The total spin of the ground state of a Heisenberg magnet on a graph of six sites and seven bonds

Site i has spin sᵢ and spin vector Sᵢ (ħ = 1). How large can the total spin of a ground state be, and how much does a larger spin cost?
  (a) H = 2S₁·S₂ + S₁·S₃ + S₂·S₃ + S₃·S₄ + S₃·S₅ + S₃·S₆ + 2S₅·S₆, with spin 1/2 on sites 1, 2, 4, 5 and 6; 1 on site 3
  (b) H = S₁·S₂ + S₁·S₃ + S₂·S₃ + S₃·S₄ + S₃·S₅ + S₃·S₆ + S₅·S₆, with spin 1/2 on sites 1, 2, 5 and 6; 3/2 on sites 3 and 4

(a) First take the state with
  S₄ and S₃ coupled to spin 1/2 up, with scalar product −1 and ⟨S₃ᶻ⟩ = 2/3, ⟨S₄ᶻ⟩ = −1/6
  the singlets S₁·S₂ = S₅·S₆ = −3/4
The moments follow from a rule: if spins p and q are coupled to total spin S with Sᶻ = S, the first has the mean z component [S(S+1) + p(p+1) − q(q+1)]/(2S + 2). A bond between separate factors of the state gives ⟨Sᵢᶻ⟩⟨Sⱼᶻ⟩. This gives ⟨H⟩ = 2·(−3/4) − 1 + 2·(−3/4) = −4.

Over all pairs of a group with total spin S, Σ Sᵢ·Sⱼ = [S(S+1) − Σ sᵢ(sᵢ+1)]/2. Two groups of sites whose spins add up to p and q have, at total spin S, a scalar product of at least [S(S+1) − p(p+1) − q(q+1)]/2. When a block's field μ equals one of its allowed values of S, S(S+1)/2 − μS is least there. A multiplet of spin 3/2 or more has a member with Σᵢ Sᵢᶻ ≥ 3/2. On it, write H as the sum of the left sides in
  (5/4)(−S₄ᶻ) ≥ −5/8
  (4/3)[S₁·S₂ − (S₁ + S₂)ᶻ] ≥ (4/3)[(2 − 2·(3/4))/2 − 1] = −1
  (17/12)[S₅·S₆ − (S₅ + S₆)ᶻ] ≥ (17/12)[(2 − 2·(3/4))/2 − 1] = −17/16
  (1/4)[S₃·(S₄ + S₅) − (S₃ + S₄ + S₅)ᶻ] ≥ (1/4)[(2 − 2·2)/2 − 1] = −1/2
  (1/4)[S₃·(S₄ + S₆) − (S₃ + S₄ + S₆)ᶻ] ≥ −1/2
  (1/3)[S₃·(S₁ + S₂ + S₄) − (3/2)(S₁ + S₂ + S₃ + S₄)ᶻ] ≥ (1/3)[(15/4 − 2 − 15/4)/2 − 9/4] = −13/12
  (1/6)[S₃·(S₄ + S₅ + S₆) − (3/2)(S₃ + S₄ + S₅ + S₆)ᶻ] ≥ (1/6)[(15/4 − 2 − 15/4)/2 − 9/4] = −13/24
  (2/3)[S₁·S₂ + S₁·S₃ + S₂·S₃ − (S₁ + S₂ + S₃)ᶻ] ≥ (2/3)[(2 − 2·(3/4) − 2)/2 − 1] = −7/6
  (7/12)[S₃·S₅ + S₃·S₆ + S₅·S₆ − (S₃ + S₅ + S₆)ᶻ] ≥ (7/12)[(2 − 2 − 2·(3/4))/2 − 1] = −49/48
  (5/2)Σᵢ Sᵢᶻ ≥ 15/4
The shared terms add up: −5/4 − 1/4 − 1/4 − (1/3)·(3/2) − (1/6)·(3/2) + 5/2 = 0 for S₄ᶻ; 4/3 + 2/3 = 2 for S₁·S₂; −4/3 − (1/3)·(3/2) − 2/3 + 5/2 = 0 for S₁ᶻ, S₂ᶻ; 17/12 + 7/12 = 2 for S₅·S₆; −17/12 − 1/4 − (1/6)·(3/2) − 7/12 + 5/2 = 0 for S₅ᶻ, S₆ᶻ; 1/4 + 1/4 + 1/3 + 1/6 = 1 for S₃·S₄; 1/4 + 1/6 + 7/12 = 1 for S₃·S₅, S₃·S₆; −1/4 − 1/4 − (1/3)·(3/2) − (1/6)·(3/2) − 2/3 − 7/12 + 5/2 = 0 for S₃ᶻ; 1/3 + 2/3 = 1 for S₁·S₃, S₂·S₃. So its energy is at least −15/4 = −3.75.

Every ground state therefore has spin 1/2, and reaching spin 3/2 costs at least −15/4 + 4 = 1/4 = 0.25. Numerically (uncertified) the two energies are −4.000 and −2.500, so that is 17% of the true cost.

(b) First take the state with
  S₁ + S₂ + S₄ + S₅ + S₆ (spin 7/2) and S₃ coupled to spin 2 up, with scalar product −27/4 and ⟨S₁ᶻ⟩ = ⟨S₂ᶻ⟩ = ⟨S₅ᶻ⟩ = ⟨S₆ᶻ⟩ = 3/7, ⟨S₃ᶻ⟩ = −1, ⟨S₄ᶻ⟩ = 9/7
In a group of sites at its largest spin p, Sᵢ acts as sᵢ/p times the group's spin, and an inner bond gives sᵢsⱼ. This gives ⟨H⟩ = 1/4 − 27/28 − 27/28 − 81/28 − 27/28 − 27/28 + 1/4 = −25/4 = −6.25.

A multiplet of spin 3 or more has a member with Σᵢ Sᵢᶻ ≥ 3. On it, write H as the sum of the left sides in
  (9/20)(−S₄ᶻ) ≥ −27/40
  S₁·S₂ − (S₁ + S₂)ᶻ ≥ (2 − 2·(3/4))/2 − 1 = −3/4
  S₅·S₆ − (S₅ + S₆)ᶻ ≥ −3/4
  (1/10)[S₃·(S₁ + S₄ + S₅) − 3(S₁ + S₃ + S₄ + S₅)ᶻ] ≥ (1/10)[(12 − 15/4 − 35/4)/2 − 9] = −37/40
  (1/10)[S₃·(S₂ + S₄ + S₆) − 3(S₂ + S₃ + S₄ + S₆)ᶻ] ≥ −37/40
  (1/5)[S₃·(S₁ + S₂ + S₄ + S₅) − (7/2)(S₁ + S₂ + S₃ + S₄ + S₅)ᶻ] ≥ (1/5)[(63/4 − 15/4 − 12)/2 − 49/4] = −49/20
  (1/5)[S₃·(S₁ + S₂ + S₄ + S₆) − (7/2)(S₁ + S₂ + S₃ + S₄ + S₆)ᶻ] ≥ −49/20
  (3/10)[S₃·(S₁ + S₂ + S₅ + S₆) − (3/2)(S₁ + S₂ + S₃ + S₅ + S₆)ᶻ] ≥ (3/10)[(15/4 − 15/4 − 6)/2 − 9/4] = −63/40
  (1/5)[S₃·(S₁ + S₄ + S₅ + S₆) − (7/2)(S₁ + S₃ + S₄ + S₅ + S₆)ᶻ] ≥ −49/20
  (1/5)[S₃·(S₂ + S₄ + S₅ + S₆) − (7/2)(S₂ + S₃ + S₄ + S₅ + S₆)ᶻ] ≥ −49/20
  (77/20)Σᵢ Sᵢᶻ ≥ 231/20
Here −9/20 − (1/10)·3 − (1/10)·3 − (1/5)·(7/2) − (1/5)·(7/2) − (1/5)·(7/2) − (1/5)·(7/2) + 77/20 = 0 for S₄ᶻ; −1 − (1/10)·3 − (1/5)·(7/2) − (1/5)·(7/2) − (3/10)·(3/2) − (1/5)·(7/2) + 77/20 = 0 for S₁ᶻ, S₂ᶻ; −1 − (1/10)·3 − (1/5)·(7/2) − (3/10)·(3/2) − (1/5)·(7/2) − (1/5)·(7/2) + 77/20 = 0 for S₅ᶻ, S₆ᶻ; 1/10 + 1/5 + 1/5 + 3/10 + 1/5 = 1 for S₁·S₃, S₂·S₃; 1/10 + 1/10 + 1/5 + 1/5 + 1/5 + 1/5 = 1 for S₃·S₄; 1/10 + 1/5 + 3/10 + 1/5 + 1/5 = 1 for S₃·S₅, S₃·S₆; −(1/10)·3 − (1/10)·3 − (1/5)·(7/2) − (1/5)·(7/2) − (3/10)·(3/2) − (1/5)·(7/2) − (1/5)·(7/2) + 77/20 = 0 for S₃ᶻ. So its energy is at least −3.85.

Every ground state therefore has spin at most 2, and reaching spin 3 costs at least −77/20 + 25/4 = 12/5 = 2.4. Numerically the two energies are −6.250 and −3.250, so that is 80% of the true cost.